A contact force in a quadratic-plus-quartic potential

(a) A particle on the line has H = −d²/dx² + δ(x) + V with V = 4x⁴ + x² (ħ²/2m = 1). Enclose its lowest energy E₀.
(b) As in (a), with V = 4x⁴ + 9x².

Bounds are rounded outwards (lower ones down, upper ones up). Gaps and percentages come from the rounded numbers as printed.

(a) The ground state is even, so work on x > 0. The energy is ∫(ψ′² + Vψ²) + (1/2)ψ(0)². Completing the square with any W gives ∫((ψ′ + Wψ)² + Uψ²), with U = V + W′ − W², plus a boundary term. The boundary term is (W(0) + 1/2)ψ(0)², so W(0) = −1/2 gives E₀ ≥ inf U.

With W = ax − 1/2, inf U is largest near a = 2.58. For W = 13x/5 − 1/2, U = 4x⁴ + x² + 13/5 − (169x²/25 − 13x/5 + 1/4), and
  U − 23/10 = 4x⁴ − 144x²/25 + 13x/5 + 1/20 = x(x − 7/10)²(4x + 28/5) + (3/25)(x − 3/5)² + 17/2500 ≥ 0
so E₀ ≥ 23/10 = 2.3.

Upper bound. In this form of the energy a trial state needs no condition at 0. Take ψ = (1 + 5x)φ with φ = e^(−3x), so that ψ′/φ = 2 − 15x. Averaging over the normalized φ², ⟨xⁿ⁺¹⟩/⟨xⁿ⟩ = (n + 1)/6, so ⟨x⟩ = 1/6, ⟨x²⟩ = 1/18, ⟨x³⟩ = 1/36, ⟨x⁴⟩ = 1/54, ⟨x⁵⟩ = 5/324 and ⟨x⁶⟩ = 5/324. Then
  norm = ⟨25x² + 10x + 1⟩ = 25/18 + 5/3 + 1 = 73/18
  kinetic = ⟨225x² − 60x + 4⟩ = 25/2 − 10 + 4 = 13/2
  potential = ⟨100x⁶ + 40x⁵ + 29x⁴ + 10x³ + x²⟩ = 125/81 + 50/81 + 29/54 + 5/18 + 1/18 = 491/162
Also ψ(0)²/∫φ² = 6, so E₀ ≤ (13/2 + 491/162 + 3)/(73/18) = 2030/657 < 3.09.

Take ψ = (1 + 4x + 14x²)φ with φ = e^(−4x), so that ψ′/φ = 12x − 56x². Averaging over the normalized φ², ⟨xⁿ⁺¹⟩/⟨xⁿ⟩ = (n + 1)/8, so ⟨x⟩ = 1/8, ⟨x²⟩ = 1/32, ⟨x³⟩ = 3/256, ⟨x⁴⟩ = 3/512, ⟨x⁵⟩ = 15/4096, ⟨x⁶⟩ = 45/16384, ⟨x⁷⟩ = 315/131072 and ⟨x⁸⟩ = 315/131072. Then
  norm = ⟨196x⁴ + 112x³ + 44x² + 8x + 1⟩ = 147/128 + 21/16 + 11/8 + 1 + 1 = 747/128
  kinetic = ⟨3136x⁴ − 1344x³ + 144x²⟩ = 147/8 − 63/4 + 9/2 = 57/8
  potential = ⟨784x⁸ + 448x⁷ + 372x⁶ + 144x⁵ + 48x⁴ + 8x³ + x²⟩ = 15435/8192 + 2205/2048 + 4185/4096 + 135/256 + 9/32 + 3/32 + 1/32 = 40273/8192
Also ψ(0)²/∫φ² = 8, so E₀ ≤ (57/8 + 40273/8192 + 4)/(747/128) = 14601/5312 < 2.75.

So 2.30 ≤ E₀ ≤ 2.75, a gap of 17% of the zero-point energy. Numerically (uncertified) E₀ ≈ 2.634. On the same scale the lower bound misses it by 13%, and the upper bounds 3.09 and 2.75 by 17% and 4.4%.

(b) The boundary term is (W(0) + 1/2)ψ(0)², so W(0) = −1/2 gives E₀ ≥ inf U.

With W = ax − 1/2, inf U is largest near a = 4.08. For W = 49x/12 − 1/2, U = 4x⁴ + 9x² + 49/12 − (2401x²/144 − 49x/12 + 1/4), and
  U − 19/5 = 4x⁴ − 1105x²/144 + 49x/12 + 1/30 = x(x − 4/5)²(4x + 32/5) + (23/3600)(x − 2)² + 29x/2250 + 7/900 ≥ 0
so E₀ ≥ 19/5 = 3.8.

With W = −1/2 + ax + bx², inf U is largest near a = 4.21 and b = −0.585. For W = −1/2 + 21x/5 − 3x²/5, U = 4x⁴ + 9x² + 21/5 − 6x/5 − (9x⁴/25 − 126x³/25 + 456x²/25 − 21x/5 + 1/4), and
  U − 79/20 = 91x⁴/25 + 126x³/25 − 231x²/25 + 3x = (91/25)x²(x − 1/2)² + (217/25)x(x − 145/248)² + 65x/1984 ≥ 0
so E₀ ≥ 79/20 = 3.95.

Upper bound. Take ψ = (1 + 4x)φ with φ = e^(−3x), so that ψ′/φ = 1 − 12x. Averaging over the normalized φ², ⟨xⁿ⁺¹⟩/⟨xⁿ⟩ = (n + 1)/6, so ⟨x⟩ = 1/6, ⟨x²⟩ = 1/18, ⟨x³⟩ = 1/36, ⟨x⁴⟩ = 1/54, ⟨x⁵⟩ = 5/324 and ⟨x⁶⟩ = 5/324. Then
  norm = ⟨16x² + 8x + 1⟩ = 8/9 + 4/3 + 1 = 29/9
  kinetic = ⟨144x² − 24x + 1⟩ = 8 − 4 + 1 = 5
  potential = ⟨64x⁶ + 32x⁵ + 148x⁴ + 72x³ + 9x²⟩ = 80/81 + 40/81 + 74/27 + 2 + 1/2 = 121/18
Also ψ(0)²/∫φ² = 6, so E₀ ≤ (5 + 121/18 + 3)/(29/9) = 265/58 < 4.57.

So 3.95 ≤ E₀ ≤ 4.57, a gap of 15% of the zero-point energy. Numerically (uncertified) E₀ ≈ 4.214. On the same scale the lower bounds 3.80 and 3.95 miss it by 9.8% and 6.3%, and the upper by 8.4%.